Exactly solvable pieces for the spin-3/2 Heisenberg model on the trellis lattice, J = (1, 2/3, 1)

Spins 3/2 sit on the infinite trellis lattice (3³.4²). Its 2D cell has two sites (A1, A2), and A1(1,0) is A1 shifted by (1,0) cells. Each cell's five bonds form three symmetry classes:
class 1, J₁ = 1: A1–A1(1,0), A2–A2(1,0) (making chains)
class 2, J₂ = 2/3: A1–A2, A1–A2(1,0) (making chains)
class 3, J₃ = 1: A1–A2(0,1) (making dimers)
H = Σ J Sᵢ·Sⱼ counts each bond once, with ħ = 1. Bound the ground-state energy per site, e.

Decimal bounds are rounded outwards (lower ones down, upper ones up). Gaps and percentages come from the printed numbers.

Let cₖ be the mean of ⟨S·S⟩ over class k. The classes have 1, 1 and 1/2 bonds per site, so e = c₁ + (2/3)c₂ + (1/2)c₃. An operator inequality on a small piece, averaged over its symmetry copies, constrains c₁, c₂ and c₃ in any state. Minimizing e under such constraints gives a lower bound. A piece's sites are numbered as listed, and a sum of spins shares its letter with its quantum number.

Single bonds allow −15/4 ≤ c₁, c₂, c₃ ≤ 9/4, so e ≥ −65/8, with the optimum c = (−15/4, −15/4, −15/4).

Stars.
(a) On the four-arm star {A1, A2, A1(1,0), A1(−1,0), A2(0,1)}, K = S₂+S₃+S₄+S₅ and T = S₁+K give S₁·K = (1/2)T(T+1) − (1/2)K(K+1) − 15/8, with minimum −21/2 at (K, T) = (6, 9/2) (next −9 at (5, 7/2), then −15/2 at (4, 5/2)). Its bonds 1–3, 1–4 (class 1), 1–2 (class 2) and 1–5 (class 3) give 2c₁ + c₂ + c₃ ≥ −21/2, which the last optimum's −15 violates.
(b) On the five-arm star {A1, A2, A1(1,0), A1(−1,0), A2(1,0), A2(0,1)}, K = S₂+…+S₆ and T = S₁+K give S₁·K = (1/2)T(T+1) − (1/2)K(K+1) − 15/8, with minimum −51/4 at (K, T) = (15/2, 6) (next −45/4 at (13/2, 5), then −39/4 at (11/2, 4)). Its bonds 1–3, 1–4 (class 1), 1–2, 1–5 (class 2) and 1–6 (class 3) give 2c₁ + 2c₂ + c₃ ≥ −51/4, which the last optimum's −75/4 violates.
By (a) and (b), e = (1/3)(2c₁ + c₂ + c₃) + (1/6)(2c₁ + 2c₂ + c₃) ≥ −7/2 − 17/8 = −45/8, now at c = (−9/4, −9/4, −15/4).

Simplices.
(c) On the triangle {A1, A2, A2(1,0)}, T = S₁+S₂+S₃ gives S₁·S₂ + S₁·S₃ + S₂·S₃ = (1/2)T(T+1) − 45/8, with minimum −21/4 at T = 1/2 (next −15/4 at 3/2, then −5/4 at 5/2). Its bonds 2–3 (class 1) and 1–2, 1–3 (class 2) give c₁ + 2c₂ ≥ −21/4, which the last optimum's −27/4 violates.
The new optimum also rests on pieces of an earlier kind.
(d) On the two-arm star {A1, A1(1,0), A2(0,1)}, K = S₂+S₃ and T = S₁+K give S₁·K = (1/2)T(T+1) − (1/2)K(K+1) − 15/8, with minimum −6 at (K, T) = (3, 3/2) (next −9/2 at (2, 1/2), then −7/2 at (3, 5/2)). Its bonds 1–2 (class 1) and 1–3 (class 3) give c₁ + c₃ ≥ −6, which the last optimum's −6 just meets.
(e) On the three-arm star {A1, A1(1,0), A1(−1,0), A2(0,1)}, K = S₂+S₃+S₄ and T = S₁+K give S₁·K = (1/2)T(T+1) − (1/2)K(K+1) − 15/8, with minimum −33/4 at (K, T) = (9/2, 3) (next −27/4 at (7/2, 2), then −21/4 at (5/2, 1)). Its bonds 1–2, 1–3 (class 1) and 1–4 (class 3) give 2c₁ + c₃ ≥ −33/4, which the last optimum's −33/4 just meets.
By (d), (e) and (c), e = (1/3)(c₁ + c₃) + (1/6)(2c₁ + c₃) + (1/3)(c₁ + 2c₂) ≥ −2 − 11/8 − 7/4 = −41/8, now at c = (−9/4, −3/2, −15/4).

Complete multipartite pieces gain nothing, as c = (−9/4, −3/2, −15/4) still satisfies both inequalities kept for these pieces: 2c₁ + 2c₂ ≥ −12, from equal weights on the square {A1, A2, A1(−1,0), A2(1,0)} (opposite corners first); and 2c₁ + 2c₃ ≥ −12, from equal weights on the square {A1, A2(1,1), A1(1,0), A2(0,1)} (opposite corners first).

Pieces with weighted inner bonds.
(f) On the 5-site piece {A1, A1(1,0), A2(0,1), A2, A1(−1,0)}, K = S₄+S₅, L = S₂+S₃+K and T = S₁+L give 2S₁·L + S₄·S₅ = T(T+1) − L(L+1) + (1/2)K(K+1) − 15/2, with minimum −75/4 at (K, L, T) = (2, 5, 7/2) and (3, 6, 9/2) (next −71/4 at (1, 4, 5/2)). Its bonds 1–2, 1–5 (class 1), 1–4, 4–5 (class 2) and 1–3 (class 3), counted with their weights, give 4c₁ + 3c₂ + 2c₃ ≥ −75/4, which the last optimum's −21 violates.
By (e) and (f), e = (1/18)(2c₁ + c₃) + (2/9)(4c₁ + 3c₂ + 2c₃) ≥ −11/24 − 25/6 = −37/8, now at c = (−9/4, −3/4, −15/4).

Trial states give upper bounds.
Point the spins in a plane, with A1 at 0°, A2 at 90°, and turn them by 165° and 90° per cell along the two axes. Then c₁ = (9/4)cos 165°, c₂ = (9/8)cos 90° + (9/8)cos 105° and c₃ = (9/4)cos 180°, so e ≤ −3.4924.
Put A2 down and A1 up, reversing with each step along the first axis. Then 2 of 2, 1 of 2 and 1 of 1 bonds are antiparallel, so c = (−9/4, 0, −9/4) and e ≤ −27/8 = −3.375.
On each antiparallel bond of class 1 or 3, with i up and j down, now apply exp(−2iθ SˣᵢSʸⱼ), and write s = sin θ, u = cos θ. These gates commute, and a partner of spin S shortens a site's mean spin by u^(2S). Summing 2S over a site's partners gives m = 9. With g = uᵐ⁻¹, a gated bond's ⟨S·S⟩ is multiplied by gᵢgⱼ + s(gᵢ + gⱼ), and any other's by u^(2S) for each partner that its ends don't share:
  c₁ = −(9/4)u¹⁶ − (9/2)su⁸
  c₂ = 0
  c₃ = −(9/4)u¹⁶ − (9/2)su⁸
At s = 0.12, c ≈ (−2.51306, 0, −2.51306) and e ≤ −3.7695.
Or isolate the square {A1, A2(1,1), A1(1,0), A2(0,1)}, repeated by (2,0) and (1,−1). Rotation-averaged ground states make all other bonds vanish. On {A1, A2(1,1), A1(1,0), A2(0,1)}, K = S₁+S₂, L = S₃+S₄ and T = K+L give K·L = (1/2)T(T+1) − (1/2)L(L+1) − (1/2)K(K+1), with minimum −12 at (K, L, T) = (3, 3, 0). So e ≤ (−12)/4 = −3.

Each row keeps the pieces above it, except in the last column. Gaps run from the exact fractions above to the −3.7695 of the gated state, relative to its magnitude.
pieces added | inequalities kept for these pieces (the strongest for each left side) | e ≥ | gap | e ≥ from these and single bonds
single bonds | 6 | −8.1250 | 116% | −8.1250
stars | 13 | −5.6250 | 49% | −5.6250
simplices | 1 | −5.1250 | 36% | −6.1250
complete multipartite pieces | 2 | −5.1250 | 36% | −6.6250
pieces with weighted inner bonds | 77 | −4.6250 | 23% | −4.7250
The last column also rests on:
  3c₁ − 4c₂ ≥ −45/4, from weights 3 (2–3) and −2 (1–2, 1–3) on the triangle {A1, A2, A2(1,0)}
  for simplices, e = (2/3)c₁ + (1/2)c₃ + (1/3)(c₁ + 2c₂) ≥ −5/2 − 15/8 − 7/4 = −49/8
  for complete multipartite pieces, e = (1/6)c₃ + (1/3)(2c₁ + 2c₂) + (1/6)(2c₁ + 2c₃) ≥ −5/8 − 4 − 2 = −53/8
  for pieces with weighted inner bonds, e = (1/50)c₃ + (1/75)(3c₁ − 4c₂) + (6/25)(4c₁ + 3c₂ + 2c₃) ≥ −3/40 − 3/20 − 9/2 = −189/40
Of the inequalities kept in all rows together, 84 aren't printed above, as no bound in the table needs them.

So −4.6250 ≤ e ≤ −3.7695. The gated state leaves slack 0.7108 in (e) and 3.6716 in (f). Multiplied by 1/18 and 2/9, that is 5% and 95% of the gap of 0.8555. With e ≤ −3.7695, single bonds and the lettered inequalities force c₁ ≤ −0.216; −2.517 ≤ c₂ ≤ 0.534; c₃ ≤ 0.961.

Varying J₂ alone also uses:
  2c₁ + 4c₂ ≥ −19/2, from weights 2 (3–4) and 1 (1–3, 1–4, 2–3, 2–4) on the braced square {A1(−1,0), A2(1,0), A1, A2}
  c₁ + 4c₂ + 2c₃ ≥ −57/4, from weights 2 (1–2, 1–3, 1–4) and 1 (3–4) on the tailed triangle {A1, A2(0,1), A2, A2(1,0)}
  8c₁ + 14c₂ + 4c₃ ≥ −87/2, from weights 4 (1–2, 1–3, 1–4, 1–5, 1–6) and 3 (3–4, 5–6) on the 6-site piece {A1, A2(0,1), A2, A1(−1,0), A1(1,0), A2(1,0)}
The bound is then a broken line:
J₂ | optimal c | e ≥
0 to 7/4 | (−9/4, −3/4, −15/4) | −33/8 − (3/4)J₂
7/4 to 2 | (−1/4, −9/4, −5/2) | −3/2 − (9/4)J₂